Testing a trial state with one node for a Morse-like well

A particle on the line has H = −d²/dx² + V with V = e^(−3x) − 4e^(−2x) − 2e^(−x) (ħ²/2m = 1). E₀ < E₁ < … are its levels. Put y = e^(−x) > 0, so that y′ = −y and V = y³ − 4y² − 2y. The state ψ = (y − 3)φ with φ = y⁵ e^(−2y) has as many nodes as the eigenfunction of E₁, and mean energy C. Prove or refute the claim E₁ ≤ C.

Bounds are rounded outwards (lower ones down, upper ones up), and C is rounded towards E₁. Gaps and percentages come from the rounded numbers as printed.

The variational principle covers the trial state only if it is orthogonal to the exact lowest state. Here ψ′/φ = 2y² − 12y + 15. Averaging over the normalized φ², ⟨yⁿ⁺¹⟩/⟨yⁿ⟩ = (n + 10)/4, so ⟨y⟩ = 5/2, ⟨y²⟩ = 55/8, ⟨y³⟩ = 165/8, ⟨y⁴⟩ = 2145/32 and ⟨y⁵⟩ = 15015/64. Then
  norm = ⟨y² − 6y + 9⟩ = 55/8 − 15 + 9 = 7/8
  kinetic = ⟨4y⁴ − 48y³ + 204y² − 360y + 225⟩ = 2145/8 − 990 + 2805/2 − 900 + 225 = 45/8
  potential = ⟨y⁵ − 10y⁴ + 31y³ − 24y² − 18y⟩ = 15015/64 − 10725/16 + 5115/8 − 165 − 45 = −405/64
so C = (45/8 − 405/64)/(7/8) = −45/56 > −0.81.

The Morse potential V₀ = 16y²/9 − 92y/9 has levels eₙ = −(10/3 − n)² for n < 10/3, and a continuum from 0. Since
  V − V₀ + 1/2 = y³ − 52y²/9 + 74y/9 + 1/2 = y(y − 35/12)² + (1/18)(y − 3)² + 7y/144 ≥ 0
min–max gives E₁ ≥ −49/9 − 1/2 = −107/18.

A second Ritz value is always an upper bound. Take φ = y³ e^(−2y) and the orthogonal χ = (y − 3/2)φ. Matrix elements are taken as (g, Hh) = ∫(g′h′ + Vgh). Averaging over the normalized φ², ⟨yⁿ⁺¹⟩/⟨yⁿ⟩ = (n + 6)/4, so ⟨y⟩ = 3/2, ⟨y²⟩ = 21/8, ⟨y³⟩ = 21/4, ⟨y⁴⟩ = 189/16 and ⟨y⁵⟩ = 945/32. Then
  (φ, Hφ) = ⟨y³ − 14y + 9⟩ = 21/4 − 21 + 9 = −27/4
  (φ, Hχ) = ⟨y⁴ − 3y³/2 − 16y² + 33y − 27/2⟩ = 189/16 − 63/8 − 42 + 99/2 − 27/2 = −33/16
  (χ, Hχ) = ⟨y⁵ − 3y⁴ − 63y³/4 + 64y² − 135y/2 + 81/4⟩ = 945/32 − 567/16 − 1323/16 + 168 − 405/4 + 81/4 = −51/32
  ‖χ‖² = ⟨y² − 3y + 9/4⟩ = 21/8 − 9/2 + 9/4 = 3/8
The Ritz values solve (E + 27/4)(E + 17/4) = 363/32, so E₀ ≤ −11/2 − √((5/4)² + 363/32) = −11/2 − √826/8 < −9.09 and E₁ ≤ −11/2 + √((5/4)² + 363/32) = √826/8 − 11/2 < −1.90. That is less than C, so the claim is true here.

So −5.95 ≤ E₁ ≤ −1.90, a gap of 56% of the spacing E₁ − E₀ (7.24). Numerically (uncertified) E₁ ≈ −2.206. On the same scale the lower bound misses it by 52%, and the upper by 4.2%.